29 free fermions in a polyomino of 14 squares

· · A · ·
B · C D ·
E F G H ·
I J K L M
· · N · ·

A to N are unit squares. Spinless fermions fill the lowest 29 levels λₙ of the continuum −∇² in their union, which has hard walls. Bound each level and the total energy. Do these levels obey Pólya's conjecture?

Bounds are rounded outwards (lower ones down, upper ones up), and the levels' ratios to Pólya's bound are rounded down. Gaps and percentages come from the printed bounds.

With area 14, the Li–Yau bound on the sum is 2π×29²/14 ≥ 377.4. Cutting the region into rectangles, and freeing each side that isn't entirely wall, lowers every level. A rectangle's levels are π² times the sum of (half-waves/length)² along x and y:

piece | size | hard on | levels/π²
AC | 1×2 | left, top | (1/2)² + (1/4)² = 5/16; (1/2)² + (3/4)² = 13/16; (1/2)² + (5/4)² = 29/16; (3/2)² + (1/4)² = 37/16; too high: (3/2)² + (3/4)² = 45/16
B | 1×1 | left, right, top | 1 + (1/2)² = 5/4; too high: 1 + (3/2)² = 13/4
DH | 1×2 | right, top | (1/2)² + (1/4)² = 5/16; (1/2)² + (3/4)² = 13/16; (1/2)² + (5/4)² = 29/16; (3/2)² + (1/4)² = 37/16; too high: (3/2)² + (3/4)² = 45/16
EFGIJK | 3×2 | left | (1/6)² + 0 = 1/36; (1/2)² + 0 = 1/4; (1/6)² + (1/2)² = 5/18; (1/2)² + (1/2)² = 1/2; (5/6)² + 0 = 25/36; (5/6)² + (1/2)² = 17/18; (1/6)² + 1 = 37/36; (1/2)² + 1 = 5/4; (7/6)² + 0 = 49/36; (7/6)² + (1/2)² = 29/18; (5/6)² + 1 = 61/36; (3/2)² + 0 = 9/4; (1/6)² + (3/2)² = 41/18; (7/6)² + 1 = 85/36; (1/2)² + (3/2)² = 5/2; (3/2)² + (1/2)² = 5/2; too high: (5/6)² + (3/2)² = 53/18
LM | 2×1 | right, bottom | (1/4)² + (1/2)² = 5/16; (3/4)² + (1/2)² = 13/16; (5/4)² + (1/2)² = 29/16; (1/4)² + (3/2)² = 37/16; too high: (3/4)² + (3/2)² = 45/16
N | 1×1 | left, right, bottom | 1 + (1/2)² = 5/4; too high: 1 + (3/2)² = 13/4

Hard partitions raise every level:

piece | size | levels/π²
A, B, M, N | 1×1 | 1 + 1 = 2; too high: 1 + 2² = 5
CDGHKL | 2×3 | (1/2)² + (1/3)² = 13/36; (1/2)² + (2/3)² = 25/36; 1 + (1/3)² = 10/9; (1/2)² + 1 = 5/4; 1 + (2/3)² = 13/9; 1 + 1 = 2; (1/2)² + (4/3)² = 73/36; (3/2)² + (1/3)² = 85/36; (3/2)² + (2/3)² = 97/36; 1 + (4/3)² = 25/9; (1/2)² + (5/3)² = 109/36; (3/2)² + 1 = 13/4; 1 + (5/3)² = 34/9; (3/2)² + (4/3)² = 145/36; 2² + (1/3)² = 37/9; (1/2)² + 2² = 17/4; too high: 2² + (2/3)² = 40/9
EFIJ | 2×2 | (1/2)² + (1/2)² = 1/2; (1/2)² + 1 = 5/4; 1 + (1/2)² = 5/4; 1 + 1 = 2; (1/2)² + (3/2)² = 5/2; (3/2)² + (1/2)² = 5/2; 1 + (3/2)² = 13/4; (3/2)² + 1 = 13/4; (1/2)² + 2² = 17/4; 2² + (1/2)² = 17/4; too high: (3/2)² + (3/2)² = 9/2

Crouzeix–Raviart levels μₙ on triangles of diameter at most h give 1/λₙ ≤ 1/μₙ + (0.1893h)² (Liu). This proves λ₃₁ ≥ 37.9, which lets the Lehmann–Goerisch method turn 30 piecewise polynomial Ritz functions into lower bounds. Level by level, there are four lower bounds and two upper ones:

n | ≥ cut | ≥ enclosing 5×5 box | ≥ Liu | ≥ Lehmann | ≤ Ritz | ≤ partitioned
1 | 0.27 | 0.78 | 2.33 | 2.3499 | 2.3500 | 3.57
2 | 2.46 | 1.97 | 4.07 | 4.0891 | 4.0892 | 4.94
3 | 2.74 | 1.97 | 5.62 | 5.6658 | 5.6659 | 6.86
4 | 3.08 | 3.15 | 7.18 | 7.2337 | 7.2338 | 10.97
5 | 3.08 | 3.94 | 9.07 | 9.1629 | 9.1630 | 12.34
6 | 3.08 | 3.94 | 10.03 | 10.1120 | 10.1122 | 12.34
7 | 4.93 | 5.13 | 10.63 | 10.7183 | 10.7184 | 12.34
8 | 6.85 | 5.13 | 11.39 | 11.4621 | 11.4622 | 14.26
9 | 8.01 | 6.71 | 13.31 | 13.4174 | 13.4175 | 19.74
10 | 8.01 | 6.71 | 13.70 | 13.7975 | 13.7976 | 19.74
11 | 8.01 | 7.10 | 14.60 | 14.7092 | 14.7093 | 19.74
12 | 9.32 | 7.89 | 15.48 | 15.5910 | 15.5911 | 19.74
13 | 10.14 | 7.89 | 16.62 | 16.7357 | 16.7358 | 19.74
14 | 12.33 | 9.86 | 17.86 | 18.0105 | 18.0106 | 19.74
15 | 12.33 | 9.86 | 19.32 | 19.5016 | 19.5018 | 20.02
16 | 12.33 | 10.26 | 19.60 | 19.7392 | 19.7393 | 23.31
17 | 13.43 | 10.26 | 22.06 | 22.3166 | 22.3167 | 24.68
18 | 15.90 | 11.44 | 22.82 | 23.0876 | 23.0878 | 24.68
19 | 16.72 | 11.44 | 23.12 | 23.3735 | 23.3736 | 26.60
20 | 17.88 | 12.63 | 23.85 | 24.1154 | 24.1156 | 27.42
21 | 17.88 | 13.42 | 25.44 | 25.7603 | 25.7606 | 29.89
22 | 17.88 | 13.42 | 26.05 | 26.3426 | 26.3429 | 32.08
23 | 22.20 | 14.60 | 27.82 | 28.1304 | 28.1309 | 32.08
24 | 22.48 | 14.60 | 28.78 | 29.1583 | 29.1589 | 32.08
25 | 22.82 | 15.79 | 30.73 | 31.1882 | 31.1891 | 37.29
26 | 22.82 | 15.79 | 31.91 | 32.3962 | 32.3972 | 39.76
27 | 22.82 | 16.18 | 32.12 | 32.5962 | 32.5976 | 40.58
28 | 23.30 | 16.18 | 32.40 | 32.8475 | 32.8495 | 41.95
29 | 24.67 | 17.76 | 34.21 | 34.7502 | 34.7530 | 41.95

Below, bracketing sums the cut and partitioned columns, and the finer Liu row and the last row sum theirs. The other rows are separate runs. Rows with a polynomial degree use Lehmann–Goerisch and Ritz, on meshes that are plain or graded towards the re-entrant corners. Liu's totals are compared with the last upper bound.

method | size | total ≥ | total ≤ | gap/upper | time
bracketing | 6 and 6 pieces | 367 | 671 | 45% | –
Liu, h = 0.35 | 628 edges | 479.9 | – | 14% | 0.1 s
Liu, h = 0.088 | 10576 edges | 552.1 | – | 1.1% | 2.2 s
degree 2 | 181 functions | no bound, as Ritz value 30 is 39.68 | 589.8 | – | 10 ms
degree 3 | 439 functions | 545 | 561 | 2.9% | 40 ms
degree 3, graded | 1051 functions | 552.3 | 559.6 | 1.3% | 0.1 s
degree 5, graded | 4771 functions | 558.358 | 558.372 | 0.0025% | 0.5 s

Pólya's λₙ ≥ 4πn/14 holds for all 29: in order, the levels are at least 2.61, 2.27, 2.10, 2.01, 2.04, 1.87, 1.70, 1.59, 1.66, 1.53, 1.48, 1.44, 1.43, 1.43, 1.44, 1.37, 1.46, 1.42, 1.37, 1.34, 1.36, 1.33, 1.36, 1.35, 1.38, 1.38, 1.34, 1.30, 1.33 times as high. Summed, it would give 390.4, or 70% of the last upper bound.